The binding threshold of a well with an algebraic tail in three dimensions

(a) A particle in three dimensions has H = −∇² + V with V = gP and P = −1/(1 + r²)² + 1/(1 + r²)³ (ħ²/2m = 1). Enclose the coupling g* > 0 above which it has a negative level with angular momentum ℓ = 1.
(b) As in (a), with ℓ = 2.

Bounds are rounded outwards (lower ones down, upper ones up). Gaps and percentages come from the rounded numbers as printed.

(a) Writing ψ = rYf(r), with Y a spherical harmonic, makes f a radial function in 5 dimensions, with ∇²f = f″ + 4f′/r and weight r⁴. Put y = 1/(1 + r²) ∈ (0, 1], so that y′ = −2ry², r² = 1/y − 1 and P = y³ − y². For real W(r), integrating ‖f′ + Wf‖² by parts gives H = A†A + U, with A = d/dr + W and U = V + div W − W², where div W = W′ + 4W/r. As A†A ≥ 0, H ≥ inf U, and a number lies under U if the difference can be written with no negative term. If U ≥ 0 at some g, nothing binds there or at any smaller g.

At g = 19, W = 2ry has
  div W = 6y + 4y² and W² = 4y − 4y²
  U = 2y − 11y² + 19y³ = 19y(y − 11/38)² + 31y/76 ≥ 0
so g* ≥ 19.

At g = 26, W = r(3y − 5y²/2) has
  div W = 9y + 7y²/2 − 10y³ and W² = 9y − 24y² + 85y³/4 − 25y⁴/4
  U = 3y²/2 − 21y³/4 + 25y⁴/4 = (25/4)y²(y − 21/50)² + 159y²/400 ≥ 0
so g* ≥ 26.

Take f = (1 − y)φ with φ = y². Averaging over the normalized φ², ⟨yⁿ⁺¹⟩/⟨yⁿ⟩ = (2n + 3)/(2(n + 4)), so ⟨y⟩ = 3/8, ⟨y²⟩ = 3/16, ⟨y³⟩ = 7/64, ⟨y⁴⟩ = 9/128 and ⟨y⁵⟩ = 99/2048. Then
  kinetic = ⟨16y − 64y² + 84y³ − 36y⁴⟩ = 6 − 12 + 147/16 − 81/32 = 21/32
  potential/g = ⟨−y² + 3y³ − 3y⁴ + y⁵⟩ = −3/16 + 21/64 − 27/128 + 99/2048 = −45/2048
so it binds once g > (21/32)/(45/2048) = 448/15, and g* ≤ 448/15 < 29.9.

So 26.0 ≤ g* ≤ 29.9, a gap of 14% of g* itself. Numerically (uncertified) g* ≈ 27.05. On the same scale the lower bounds 19.0 and 26.0 miss it by 30% and 3.9%, and the upper by 11%.

(b) Writing ψ = r²Yf(r), with Y a spherical harmonic, makes f a radial function in 7 dimensions, with ∇²f = f″ + 6f′/r and weight r⁶. For real W(r), integrating ‖f′ + Wf‖² by parts gives H = A†A + U, with A = d/dr + W and U = V + div W − W², where div W = W′ + 6W/r.

At g = 51, W = 4ry has
  div W = 20y + 8y² and W² = 16y − 16y²
  U = 4y − 27y² + 51y³ = 51y(y − 9/34)² + 29y/68 ≥ 0
so g* ≥ 51.

At g = 60, W = r(5y − 4y²) has
  div W = 25y − 2y² − 16y³ and W² = 25y − 65y² + 56y³ − 16y⁴
  U = 3y² − 12y³ + 16y⁴ = 16y²(y − 3/8)² + 3y²/4 ≥ 0
so g* ≥ 60.

Take f = φ = y². Averaging over the normalized φ², ⟨yⁿ⁺¹⟩/⟨yⁿ⟩ = (2n + 1)/(2(n + 4)), so ⟨y⟩ = 1/8, ⟨y²⟩ = 3/80 and ⟨y³⟩ = 1/64. Then
  kinetic = ⟨16y − 16y²⟩ = 2 − 3/5 = 7/5
  potential/g = ⟨−y² + y³⟩ = −3/80 + 1/64 = −7/320
so it binds once g > (7/5)/(7/320) = 64, and g* ≤ 64.

So 60.0 ≤ g* ≤ 64.0, a gap of 6.5% of g* itself. Numerically (uncertified) g* ≈ 61.89. On the same scale the lower bounds 51.0 and 60.0 miss it by 18% and 3.1%, and the upper by 3.4%.